Two-electron density-matrix bounds for MgCl, (7e, 7o)

The bond length is set to 2.23 Å. H is the Coulomb Hamiltonian of 7 electrons in the 7 natural orbitals of a ²A₁ CASSCF/cc-pVDZ solution, with 11 inner orbitals (7 a₁, 2 b₁, 2 b₂) kept full. This finite model is defined by its integrals in double precision, and its lower bounds say nothing about the continuum.

Orbitals (C2v labels; main atomic weights; outer means beyond the valence shells):
1 (b₁), 2 (b₂): Cl 3pπ
3 (a₁): σ on Cl; Cl 3p 85%, Cl 3s 9%
4 (a₁): σ on Mg; Mg 3s 78%, Mg 3p 17%
5 (a₁): outer Cl dσ
6 (b₁), 7 (b₂): outer Cl dπ

The determinant Φ with occupations |2221000⟩ and unpaired spins up lies at −659.1820 hartree. E is H's lowest doublet eigenvalue, in millihartree (mEh) from there, and −E will be called the correlation energy. How closely does each positivity condition bound E, and what does it forbid?

Energy bounds are rounded outwards (lower ones down, upper ones up). The gaps and percentages that follow come from the printed numbers, and are rounded down where marked ≥.

⟨H⟩ is linear in the one- and two-electron density matrices (the moments), so its minimum under conditions that every state obeys is a lower bound, here certified in interval arithmetic. The minimizing moments are called the optimum. With annihilators a, occupations n = a†a and their total N, ⟨B†B⟩ ≥ 0 for any linear combination B of monomials aa (D), a†a† (Q) or a†a (G). For aaa (T1) or a†aa (T2), the three-electron terms cancel in ⟨B†B + BB†⟩ ≥ 0. With S_z = S = 1/2, the sum rules are ⟨X(N↑ − 4)⟩ = ⟨X(N↓ − 3)⟩ = ⟨XS₊⟩ = 0 for X = 1 or a†a. They fix 6 ↑↑, 12 ↑↓ and 3 ↓↓ electron pairs, and 3, 12 and 6 hole pairs. The 503 distinct moments fill blocks of these sizes.
operators | A₁ | A₂ | B₁ | B₂
D, Q, ΔS_z = 0 | 17 | 8 | 12 | 12
D, Q, ΔS_z = ±1 | 5 | 4 | 6 | 6
G, ΔS_z = 0 | 34 | 16 | 24 | 24
G, ΔS_z = ±1 | 17 | 8 | 12 | 12
T1, ΔS_z = ±1/2 | 39 | 36 | 36 | 36
T1, ΔS_z = ±3/2 | 7 | 12 | 8 | 8
T2, ΔS_z = ±1/2 | 138 | 108 | 122 | 122
T2, ΔS_z = ±3/2 | 39 | 36 | 36 | 36

H couples Φ by V = 145 mEh to a function with occupations |1211110⟩ that lies Δ = 1864 above it, so those two alone reach about Δ/2 − √(V² + Δ²/4) = −11. Full CI (208 ²A₁ functions) gives a state Ψ with the leading weights |2221000⟩ 0.978, |1211110⟩ 0.0041, |2111101⟩ 0.0041, |2201200⟩ 0.0028, |1121011⟩ 0.0026, |2201020⟩ 0.0018 and occupations 1.989, 1.989, 1.978, 1.000, 0.016, 0.014, 0.014. Ψ proves E ≤ −47.0277 and is numerically exact, so a lower bound's gap to that is its own slack. Among cheaper upper bounds, CISD (47 functions) gives −46.10, CISDT (123 functions) gives −46.13 and CISDTQ (185 functions) gives −47.0231, with excitations counted by orbital occupations.

In the ladder, Pauli caps each spin orbital at one electron. An eigenvalue is the least value of a condition's mean square over B with coefficients of norm 1, and the last column has those below −10⁻⁵ of the next two conditions, at each optimum.
conditions | E ≥ | gap | gap over −E | seconds | eigenvalues
D | −1004 | 956.9723 | 2035% | 0.1 | Q −2.5, G −8.9
D+Pauli | −716 | 668.9723 | 1423% | 0.06 | Q −1.0, G −2.8
DQ | −244.7 | 197.6723 | 420% | 0.1 | G −0.56, T1 −0.12
DG | −54.73 | 7.7023 | 16% | 0.2 | Q −0.013, T1 −0.013
DQG | −51.03 | 4.0023 | 8.5% | 0.2 | T1 −0.0041, T2 −0.0058
DQG+T1 | −47.807 | 0.7793 | 1.7% | 0.4 | T2 −0.00062
DQG+T2 | −47.0799 | 0.0522 | 0.11% | 2.2 | –
DQG+T1+T2 | −47.0799 | 0.0522 | 0.11% | 2.5 | –

D alone lets orbital 4 [σ on Mg] hold 3.47 electrons, and Pauli closes 30% of the D gap.

The D+Pauli optimum violates Q, for example on orbital 4 [σ on Mg]. For B = a†₄↑a†₄↓, B†B = (1−n₄↑)(1−n₄↓) = 1 − n₄↑ − n₄↓ + n₄↑n₄↓ has the rounded mean 0.000 in Ψ, but −0.923 in that optimum. In all, Q closes 70% of the D+Pauli gap. Imposing this inequality alone gives E ≥ −608, or 23% of the gain from Q.

The DQ optimum violates G, for example on orbitals 1 [Cl 3pπ] and 3 [σ on Cl]. Take B₁ = a†₃↓a₁↓ and B₂ = a†₁↑a₃↑.
rounded mean of | Ψ | DQ
B₁†B₁ = n₁↓(1−n₃↓) = n₁↓ − n₁↓n₃↓ | 0.010 | 0.000
B₂†B₂ = (1−n₁↑)n₃↑ = n₃↑ − n₁↑n₃↑ | 0.004 | −0.002
B₁†B₂ = a†₁↓a₃↓a†₁↑a₃↑ = a†₁↑a†₁↓a₃↓a₃↑ | 0.003 | 0.045
The last column's −0.002 for B₂ is already impossible, and the cross term makes it worse. For B = B₁ − B₂, ⟨B†B⟩ = 0.000 − 0.002 − 2×0.045 = −0.092, against 0.008 in Ψ. In all, G closes 98% of the DQ gap. Imposing this 2×2 block alone gives E ≥ −238.5, or 3.2% of the gain from G. All of G on these 2 orbitals gives E ≥ −231.2, or 7.0% of that gain.

The DG optimum violates Q, for example on orbitals 3 [σ on Cl], 5 [outer Cl dσ] and 7 [outer Cl dπ]. Take B₁ = a†₇↑a†₇↓, B₂ = a†₅↑a†₅↓ and B₃ = a†₃↑a†₃↓.
rounded mean of | Ψ | DG
B₁†B₁ = (1−n₇↑)(1−n₇↓) = 1 − n₇↑ − n₇↓ + n₇↑n₇↓ | 0.9893 | 0.9895
B₂†B₂ = (1−n₅↑)(1−n₅↓) = 1 − n₅↑ − n₅↓ + n₅↑n₅↓ | 0.9877 | 0.9867
B₃†B₃ = (1−n₃↑)(1−n₃↓) = 1 − n₃↑ − n₃↓ + n₃↑n₃↓ | 0.0068 | 0.0046
B₁†B₂ = a₇↓a₇↑a†₅↑a†₅↓ = a†₅↑a†₅↓a₇↓a₇↑ | 0.0032 | 0.0055
B₁†B₃ = a₇↓a₇↑a†₃↑a†₃↓ = a†₃↑a†₃↓a₇↓a₇↑ | −0.0425 | −0.0564
B₂†B₃ = a₅↓a₅↑a†₃↑a†₃↓ = a†₃↑a†₃↓a₅↓a₅↑ | −0.0535 | −0.0636
For B = B₁ + B₂ + 13B₃, the last column gives ⟨B†B⟩ = 0.9895 + 0.9867 + 169×0.0046 + 2×0.0055 − 26×0.0564 − 26×0.0636 = −0.3554, against 0.6366 in Ψ. In all, Q closes 48% of the DG gap. Imposing this 3×3 block alone gives E ≥ −54.39, or 9.2% of the gain from Q. All of Q on these 3 orbitals gives E ≥ −54.39, or 9.2% of that gain.

The DQG optimum violates T1, for example on orbitals 1 [Cl 3pπ], 3 [σ on Cl], 5 [outer Cl dσ] and 6 [outer Cl dπ]. Take B₁ = a₆↑a₅↓a₁↓ and B₂ = a₅↓a₅↑a₃↓ (braces are anticommutators).
rounded mean of | Ψ | DQG
{B₁†, B₁} = n₁↓n₅↓n₆↑ + (1−n₁↓)(1−n₅↓)(1−n₆↑) = 1 − n₁↓ − n₅↓ − n₆↑ + n₁↓n₅↓ + n₁↓n₆↑ + n₅↓n₆↑ | 0.0030 | 0.0028
{B₂†, B₂} = n₃↓n₅↑n₅↓ + (1−n₃↓)(1−n₅↑)(1−n₅↓) | 0.0046 | −0.0004
{B₁†, B₂} = −[n₅↓ + (1−n₅↓)]a†₁↓a†₆↑a₅↑a₃↓ = −a†₁↓a†₆↑a₅↑a₃↓ | −0.0018 | −0.0027
The last column's −0.0004 for B₂ is already impossible, and the cross term makes it worse. For B = B₁ + B₂, ⟨B†B + BB†⟩ = 0.0028 − 0.0004 − 2×0.0027 = −0.0030, against 0.0040 in Ψ. In all, T1 closes 81% of the DQG gap. Imposing this 2×2 block alone gives E ≥ −50.90, or 4.0% of the gain from T1. All of T1 on these 4 orbitals gives E ≥ −50.62, or 13% of that gain.

The DQG optimum violates T2, for example on orbitals 2 [Cl 3pπ], 3 [σ on Cl], 5 [outer Cl dσ] and 7 [outer Cl dπ]. Take B₁ = a†₇↑a₇↓a₃↓ and B₂ = a†₅↑a₇↓a₂↓.
rounded mean of | Ψ | DQG
{B₁†, B₁} = n₃↓(1−n₇↑)n₇↓ + (1−n₃↓)n₇↑(1−n₇↓) = n₇↑ − n₃↓n₇↑ + n₃↓n₇↓ − n₇↑n₇↓ | 0.0031 | 0.0021
{B₂†, B₂} = n₂↓(1−n₅↑)n₇↓ + (1−n₂↓)n₅↑(1−n₇↓) | 0.0023 | −0.0005
{B₁†, B₂} = −[n₇↓ + (1−n₇↓)]a†₃↓a†₅↑a₇↑a₂↓ = −a†₃↓a†₅↑a₇↑a₂↓ | −0.0018 | −0.0027
The last column's −0.0005 for B₂ is already impossible, and the cross term makes it worse. For B = B₁ + B₂, ⟨B†B + BB†⟩ = 0.0021 − 0.0005 − 2×0.0027 = −0.0038, against 0.0018 in Ψ. In all, T2 closes 99% of the DQG gap. Imposing this 2×2 block alone gives E ≥ −50.82, or 5.3% of the gain from T2. All of T2 on these 4 orbitals gives E ≥ −50.04, or 25% of that gain.

The DQG+T1 optimum violates T2, for example on orbitals 3 [σ on Cl], 4 [σ on Mg] and 5 [outer Cl dσ]. Take B₁ = a†₃↑a₄↓a₃↓ and B₂ = a†₃↑a₅↓a₃↓.
rounded mean of | Ψ | DQG+T1
{B₁†, B₁} = (1−n₃↑)n₃↓n₄↓ + n₃↑(1−n₃↓)(1−n₄↓) = n₃↑ − n₃↑n₃↓ − n₃↑n₄↓ + n₃↓n₄↓ | 0.0043 | 0.0043
{B₂†, B₂} = (1−n₃↑)n₃↓n₅↓ + n₃↑(1−n₃↓)(1−n₅↓) | 0.0005 | 0.0000
{B₁†, B₂} = [(1−n₃↑)n₃↓ − n₃↑(1−n₃↓)]a†₄↓a₅↓ = −(n₃↑ − n₃↓)a†₄↓a₅↓ | 0.0011 | 0.0013
In the last column B₂ has a mean square of about zero, which by Cauchy–Schwarz leaves no room for such a cross term. For B = B₁ − 3B₂, ⟨B†B + BB†⟩ = 0.0043 + 9×0.0000 − 6×0.0013 = −0.0035, against 0.0022 in Ψ. In all, T2 closes 93% of the DQG+T1 gap. Imposing this 2×2 block alone gives E ≥ −47.783, or 3.3% of the gain from T2. All of T2 on these 3 orbitals gives E ≥ −47.728, or 11% of that gain.

The optima's moments, here and above, are uncertified. In this selection, n with no arrow counts both spins, and S is an orbital's spin.
rounded mean of | Ψ | DQG+T1+T2 | DQG+T1 | DQG | DQ
n₁, n₂ | 1.989 | 1.989 | 1.988 | 1.985 | 1.914
n₃ | 1.978 | 1.978 | 1.977 | 1.980 | 1.912
n₄ | 1.000 | 1.000 | 1.001 | 1.001 | 1.003
n₅ | 0.016 | 0.016 | 0.017 | 0.019 | 0.085
n₆, n₇ | 0.014 | 0.015 | 0.015 | 0.015 | 0.086
a†₅↑a†₅↓a₃↓a₃↑ | −0.053 | −0.054 | −0.055 | −0.042 | −0.206
a†₆↑a†₆↓a₃↓a₃↑ | −0.043 | −0.043 | −0.044 | −0.048 | −0.126
a†₆↑a†₆↓a₁↓a₁↑ | −0.042 | −0.042 | −0.043 | −0.049 | −0.213
S₃·S₅ | −0.006 | −0.006 | −0.006 | −0.007 | 0.000
S₁·S₆ | −0.005 | −0.005 | −0.005 | −0.005 | 0.001

So −47.0799 ≤ E ≤ −47.0277. CISD provably holds at least 46.10/51.03 ≥ 90.3% of the correlation energy by DQG, and 46.10/47.0799 ≥ 97.9% by DQG+T1+T2.